Pairing of 18 active electrons in shells of a circular disc: quasi-spin bounds

Above four frozen levels, the model keeps seven levels at ε = 0, 0.8, 1.7, 3, 3.4, 3.6, 5.4 (in model units), with room for 2, 2, 2, 2, 1, 2, 2 time-reversed pairs. Of the 18 electrons, one in level 2 and one in level 6 stay unpaired (seniority 2), and their fixed energy 4.4 is left out. With p_j pairs in level j, and S₊ = Σ S_j₊ creating a pair in any state,
H = 1.6 p₂ + 3.4 p₃ + 6 p₄ + 6.8 p₅ + 7.2 p₆ + 10.8 p₇ − G S₊S₋, G = 0.5.
Bound the lowest energy E in this sector.

Bounds are rounded outwards (lower ones down, upper ones up), and the terms that go into them to the safe side. Gaps come from the printed numbers, unless stated otherwise.

Blocking leaves Ω = 2, 1, 2, 2, 1, 1, 2 places for 8 pairs. The levels are quasi-spins 1, 1/2, 1, 1, 1/2, 1/2, 1, with S_j₊S_j₋ = p_j(Ω_j − p_j + 1). The Fermi sea p = (2, 1, 2, 2, 1, 0, 0) gives E ≤ 27.2 − 0.5·(2·1 + 1·1 + 2·1 + 2·1 + 1·1) = 23.2. The total quasi-spin is ≤ 11/2, so its Casimir gives S₊S₋ ≤ 8·4 = 32 and E ≥ 27.2 − 0.5·32 = 11.2. The state φ that attains 32 fills each level to 8/11, and has energy (8/11)·56 − 16 ≤ 24.73.

Schur complement. The state φ draws 8 of 11 places without replacement, so its energy variance is (8·3/10)·[429.04/11 − (56/11)²] ≤ 31.408. Orthogonal to φ the quasi-spin is ≤ 9/2, so S₊S₋ ≤ 7·3 and H ≥ 27.2 − 0.5·21 = 16.7. With φ's energy rounded down, the lower root of (24.727 − E)(16.7 − E) = 31.408 gives E ≥ 13.82.

Cauchy–Schwarz. Here the hole ordering S₊S₋ = S₋S₊ + 5 does better. With weights w = 0.092, 0.054, 0.133, 0.203, 0.121, 0.134, 0.263 of sum 1, S₋S₊ ≤ Σ S_j₋S_j₊/w_j, so H ≥ Σ f_j(p_j) − 2.5 with convex f_j:
f₁ = −(0.5/0.092)(p + 1)(2 − p), increments 0, 10.87
f₂ = 1.6 p − (0.5/0.054)(p + 1)(1 − p), increments 10.86
f₃ = 3.4 p − (0.5/0.133)(p + 1)(2 − p), increments 3.40, 10.92
f₄ = 6 p − (0.5/0.203)(p + 1)(2 − p), increments 6.00, 10.93
f₅ = 6.8 p − (0.5/0.121)(p + 1)(1 − p), increments 10.93
f₆ = 7.2 p − (0.5/0.134)(p + 1)(1 − p), increments 10.93
f₇ = 10.8 p − (0.5/0.263)(p + 1)(2 − p), increments 10.80, 14.60
The 8 smallest increments end at 10.93 (next: 10.93) and give p = (2, 1, 2, 2, 0, 0, 1), so E ≥ 0 + 1.6 + 6.8 + 12 − 4.133 − 3.732 + 6.997 − 2.5 ≥ 17.03.

Two-level pieces. Write H as a sum of six pieces, each with one step of the spectrum and a share of G, so that E is at least the sum of their minima. With q pairs above level k, a piece is tridiagonal in q, for two quasi-spins that Perron–Frobenius makes maximal.
k | piece | quasi-spins | q | lowest ≥
1 | 1.6 q − 0.005 S₊S₋ | 1, 9/2 | 6 to 8 | 9.469
2 | 1.8 q − 0.005 S₊S₋ | 3/2, 4 | 5 to 8 | 8.884
3 | 2.6 q − 0.145 S₊S₋ | 5/2, 3 | 3 to 6 | 4.804
4 | 0.8 q − 0.065 S₊S₋ | 7/2, 2 | 1 to 4 | −0.292
5 | 0.4 q − 0.035 S₊S₋ | 4, 3/2 | 0 to 3 | −0.490
6 | 3.6 q − 0.245 S₊S₋ | 9/2, 1 | 0 to 2 | −4.764
Piece 1 has diagonal (9.47, 11.085, 12.72) and off-diagonal −0.005·(√42, √32). Shifted by −9.469, its pivots are 0.00100, 0.566, 3.2 > 0.
Piece 2 has diagonal (8.885, 10.69, 12.515, 14.36) and off-diagonal −0.005·(√54, √56, √24). Shifted by −8.884, its pivots are 0.00100, 0.456, 3.63, 5.5 > 0.
Piece 6 has diagonal (−3.92, −2.035, 0.83) and off-diagonal −0.245·(√32, √42). Shifted by 4.764, its pivots are 0.844, 0.453, 0.031 > 0.
Summing all six, E ≥ 17.61.

Barta. No off-diagonal element of H is positive, so E is at least the least local energy Hψ/ψ of any ψ > 0. With the amplitude Π x_j^p_j on each placement of the 8 pairs, Hψ/ψ = Σ 2ε_j p_j − G[8 + (Σ p_j/x_j)(Σ (Ω_j − p_j) x_j)]. For x = 1, 0.87, 0.73, 0.53, 0.43, 0.38, 0.19, the five lowest of the 59 fillings p and the highest are
(2, 1, 2, 1, 1, 1, 0): 28.4 − 0.5·(8 + 12.734·0.91) ≥ 18.60
(2, 1, 2, 2, 0, 1, 0): 27.6 − 0.5·(8 + 12.295·0.81) ≥ 18.62
(2, 1, 2, 2, 1, 0, 0): 27.2 − 0.5·(8 + 11.989·0.76) ≥ 18.64
(2, 1, 1, 0, 1, 1, 2): 40.6 − 0.5·(8 + 20.003·1.79) ≥ 18.69
(2, 1, 0, 1, 1, 1, 2): 43.2 − 0.5·(8 + 20.52·1.99) ≥ 18.78
(0, 1, 2, 2, 1, 1, 1): 45.2 − 0.5·(8 + 17.884·2.19) ≥ 21.61
So E ≥ 18.60.

The projected BCS state (S₁₊ + 0.84 S₂₊ + 0.67 S₃₊ + 0.43 S₄₊ + 0.36 S₅₊ + 0.32 S₆₊ + 0.14 S₇₊)⁸|blocked⟩/8! has a squared norm of about 0.00381, the t⁸ coefficient of (1 + t)² (1 + 0.7056 t) (1 + 0.4489 t)² (1 + 0.1849 t)² (1 + 0.1296 t) (1 + 0.1024 t) (1 + 0.0196 t)². It has ⟨p⟩ ≈ 1.91, 0.939, 1.81, 1.57, 0.707, 0.645, 0.416 and, from unrounded values, Σ 2ε_j⟨p_j⟩ ≤ 31.0201 and ⟨S₊S₋⟩ ≥ 23.2454, so E ≤ 31.0201 − 0.5·23.2454 ≤ 19.398. Barta's least and greatest local energies Hψ/ψ for a converged ψ > 0 (59 components, 30 ms) give 19.376 ≤ E ≤ 19.377, with ⟨p⟩ ≈ 1.91, 0.940, 1.81, 1.57, 0.702, 0.645, 0.417. That upper bound is a gain of 3.823 on the sea, of which this projected state misses 0.55%.

The column G = 0.5 gives the gap from each lower bound above to 19.377, as a share of that gain. The other two use their own gains, and retuned, unrounded bounds.
method | G = 0.125 | G = 0.5 | G = 2 | time
Casimir | 1575% | 214% | 34% | <1 ms
Schur | 2030% | 145% | 3.8% | <1 ms
Cauchy–Schwarz | 357% | 61% | 34% | 60 ms
two-level pieces | 367% | 46% | 2.5% | 0.2 s
Barta | 88% | 20% | 0.85% | 50 ms